Free energy of the three-colouring problem on the square lattice with two types of bond

The infinite square lattice has a site at each integer (x,y). Sites that differ by (1,0) share a bond of type 1, and those that differ by (0,1) share a bond of type 2. Each site has one of the colours a, b, c, and δᵢⱼ is 1 for equal colours and 0 otherwise. The Boltzmann weight has a factor (1 − δᵢⱼ) for each bond of type 1 and 3^δᵢⱼ for each bond of type 2. Bound κ = lim Z^(1/N), where Z sums these weights on a rectangle of N sites with free boundaries. The free energy per site is −kT ln κ.

Bounds are rounded outwards (lower ones down, upper ones up). Gaps and percentages come from the printed numbers.

Let λₙ and μₙ be the growth factors of Z per row on an open strip and on a cylinder, with rows of n sites along x. Building Z column by column instead uses a matrix S that is symmetric, because the weights are mirror symmetric. Rayleigh's principle for S, with half of a strip as trial vector, gives κ^(n−m) ≥ λₙ/λₘ for odd m < n, and tr Sⁿ gives κⁿ ≤ μₙ for even n (Calkin–Wilf).

Each growth factor is the top eigenvalue of a transfer matrix T. Rows equivalent under spatial symmetry or any permutation of the states form one class. Entry (i, j) sums the weights of all rows of class j that can follow one of class i. Rows that are forbidden, or that nothing can follow, are left out.

Strip of 1, on a alone: λ₁ = 5.
Strip of 2, on ab alone: λ₂ = 18. Closing it changes nothing, so μ₂ = λ₂.
Strip of 3, on aba, abc: T = [42 26; 26 38], so λ₃ = 40 + 2√170 ≈ 66.077.
Cylinder of 3, on abc alone: μ₃ = 38.
Strip of 4, on abab, abac, abca: T = [102 124 34; 62 136 46; 34 92 98] maps (38, 35, 31) to (9270, 8542, 7550), so 7550/31 ≤ λ₄ ≤ 8542/35. Numerically, λ₄ ≈ 243.92.
Cylinder of 4, on abab, abac: T = [102 124; 62 136], so μ₄ = 119 + √7977 ≈ 208.31.
Strip of 5, on ababa, ababc, abaca, abacb, abcab, abcba: T = [282 244 170 140 42 122; 122 384 74 176 58 118; 170 148 278 212 54 74; 70 176 106 324 118 58; 42 116 54 236 266 66; 122 236 74 116 66 266] maps (32, 29, 29, 25, 22, 27) to (28748, 26048, 26280, 22680, 19808, 24428), so 26048/29 ≤ λ₅ ≤ 22680/25. Numerically, λ₅ ≈ 902.21.
Strip of 6, on ababab, ababac, ababca, ababcb, abacab, abacba, abacbc, abcabc, abcacb, abcbca: T = [786 676 260 676 676 156 142 54 284 142; 338 916 304 480 480 160 130 78 416 286; 130 304 888 368 220 428 130 130 364 286; 338 480 368 916 480 244 286 78 260 130; 338 480 220 480 916 192 130 78 416 130; 78 160 428 244 192 948 286 286 208 130; 142 260 260 572 260 572 758 174 164 82; 54 156 260 156 156 572 174 758 348 82; 142 416 364 260 416 208 82 174 840 174; 142 572 572 260 260 260 82 82 348 758] maps (52, 47, 40, 47, 44, 34, 40, 30, 38, 42) to (173920, 157268, 133040, 156444, 147136, 114228, 132992, 100552, 126820, 140448), so 132992/40 ≤ λ₆ ≤ 114228/34. Numerically, λ₆ ≈ 3339.7.
Cylinder of 6, on ababab, ababac, abacbc, abcabc: T = [786 2028 426 54; 338 1876 546 78; 142 1092 922 174; 54 468 522 758] maps (39, 32, 24, 15) to (106584, 87488, 65220, 40980), so 65220/24 ≤ μ₆ ≤ 87488/32. Numerically, μ₆ ≈ 2730.8.

Each eigenvalue lies between a Rayleigh quotient and the largest ratio (Tv)ᵢ/vᵢ of a positive vector (Collatz–Wielandt), and what follows uses those enclosures unrounded, or the exact values. The table takes the best m, and gives the least gap so far in ln κ over the estimated entropy, Δ ≈ 0.46 per site.
n | m | κ ≥ | κ ≤ | gap/Δ | time
2 | 1 | 3.6000 | 4.2427 | 36% | <0.01 s
3 | 1 | 3.6352 | – | 34% | <0.01 s
4 | 3 | 3.6915 | 3.7991 | 6.2% | <0.01 s
5 | 3 | 3.6951 | – | 6.0% | <0.01 s
6 | 5 | 3.7016 | 3.7387 | 2.2% | <0.01 s
7 | 5 | 3.7023 | – | 2.1% | <0.01 s
8 | 7 | 3.7037 | 3.7208 | 1.0% | 0.09 s
9 | 7 | 3.7039 | – | 0.99% | 0.07 s
10 | 9 | 3.7043 | 3.7134 | 0.53% | 1 s
11 | 9 | 3.7043 | – | 0.53% | 0.9 s
12 | 11 | 3.7045 | 3.7098 | 0.31% | 11 s

Parity matters here: μ₃^(1/3) = 3.362 is below κ. Strips and cylinders with rows along y give 3.703 ≤ κ ≤ 3.733 up to n = 8.

Altogether 1.3095 ≤ ln κ ≤ 1.3110. Averaging each interaction independently, like Pauling, gives κ ≈ 3 × 2/3 × 5/3 = 3.3333, whose logarithm lies 23% of Δ below the lower bound.